An exciton in a polarizable monolayer

The Rytova–Keldysh attraction with screening length r₀ = 2 is v = ∫₀^∞ e^(−t) dt/√(r² + 4t²). In excitonic units the relative motion in the continuum plane has H = −½∇² + V, with V = −v. Enclose E, the lowest level with angular momentum m = 1.

Bounds are rounded outwards (lower ones down, upper ones up), and coefficients so as to lower each tangent and raise the parabola. Gaps and percentages come from the printed numbers.

On radial functions, with measure r dr, H = −½(d²/dr² + (1/r)d/dr) + 0.5/r² + V. Near 0, v ≈ 0.5 ln(2.246/r) + 0.25r, and far out v ≈ 1/r − 4/r³. Since V ≥ −1/r, the Coulomb level with no nodes, n = 3/2, gives E ≥ −1²/(2·1.5²) = −2/9. V is convex in 1/r, so it lies above its tangent at r = 3.3, −0.0506 − 0.6843/r. Hence E ≥ −0.0506 − 0.6843²/(2·1.5²) ≥ −0.1547. V is concave in r², so it lies below the parabola −0.2612 + 0.003166r² that touches at r = 5. Its frequency is ω = √0.006332, so E ≤ −0.2612 + 2ω ≤ −0.102.

The positive function ψ = r (r + 1)^(0.48) exp(−0.532r) has
  Hψ/ψ = V − 0.141512 + 0.078/r + 0.97536/(r + 1) + 0.1248/(r + 1)².
Interval arithmetic shows that this exceeds −0.143 everywhere, so by Barta's theorem E does too.
Some values, each from the unrounded v:
r | r·v | V | tangent | parabola | Hψ/ψ
0.1 | 0.158 | −1.58 | −6.89 | −0.261 | 0.0488
0.4 | 0.379 | −0.949 | −1.76 | −0.261 | −0.135
1 | 0.592 | −0.592 | −0.735 | −0.258 | −0.137
2 | 0.755 | −0.377 | −0.393 | −0.249 | −0.141
3 | 0.835 | −0.278 | −0.279 | −0.233 | −0.142
4 | 0.881 | −0.220 | −0.222 | −0.211 | −0.142
7 | 0.945 | −0.135 | −0.148 | −0.106 | −0.141
10 | 0.968 | −0.0968 | −0.119 | 0.0554 | −0.141
20 | 0.991 | −0.0495 | −0.0848 | 1.01 | −0.140

Temple's E ≥ ⟨H⟩ − variance/(ρ − ⟨H⟩) needs a floor ρ under all but one level of m = 1. The tangent at r = 7.4, with n = 5/2, gives −0.0106 − 0.8713²/(2·2.5²) ≥ −0.0714. That is used as ρ. The trial φ = r (1 + 0.62r)exp(−0.62r) has Hφ = r (0.7688 − 0.119164r)exp(−0.62r) + Vφ, so ⟨H⟩ ≈ 0.0961 − 0.2375 = −0.1414, the first term being kinetic, with variance 1.44e-4. Subtracting 1.44e-4/0.07 gives E ≥ −0.1435.

Lehmann's and Ritz's bounds from r (1 + αr)exp(−αr), with a geometric sequence of α chosen afresh in each row. The moments (uncertified) are Ritz's, and the variance is that of the mixture with the highest Temple bound. Gaps are relative to the binding at the best upper bound.
functions | first α | ratio | ⟨r⟩ | ⟨v⟩ | variance | lower | upper | gap/binding | seconds, given the α
1 | 0.62 | – | 4.35 | 0.237 | 1.4e-4 | −0.1435 | −0.1413 | 0.016 | 0.009
2 | 0.63 | 3 | 4.27 | 0.242 | 3.0e-5 | −0.14175 | −0.14132 | 0.0030 | 0.01
3 | 0.63 | 1.3 | 4.44 | 0.236 | 1.2e-5 | −0.14173 | −0.14157 | 0.0011 | 0.01
5 | 0.3 | 2 | 4.46 | 0.235 | 6.0e-7 | −0.1416121 | −0.1416035 | 6.1e-5 | 0.02
8 | 0.5 | 1.3 | 4.47 | 0.235 | 8.1e-8 | −0.1416085 | −0.1416073 | 8.5e-6 | 0.03
12 | 0.4 | 1.3 | 4.47 | 0.235 | 3.6e-9 | −0.141607433 | −0.141607384 | 3.5e-7 | 0.03

So −0.141607433 ≤ E ≤ −0.141607384. Half of the variance comes from r < 0.78 with one function, and from r < 0.14 with 12. Relative to the binding energy, the earlier lower bounds fall short of the best upper one by 57% (Coulomb), 9.2% (tangent) and 0.98% (Barta). With reduced mass 0.2 and mean permittivity 3, the units are 0.794 nm and 605 meV, and the binding is about 85.7 meV.

Varying r₀:
r₀ | tangent | parabola | lower | upper
0.7 | −0.1988 | −0.1191 | −0.18653 | −0.18651
1.4 | −0.1721 | −0.1096 | −0.15840 | −0.15839
2 | −0.1547 | −0.102 | −0.14161 | −0.14160
2.8 | −0.1373 | −0.0935 | −0.12523 | −0.12522
5.6 | −0.1014 | −0.0735 | −0.09251 | −0.09250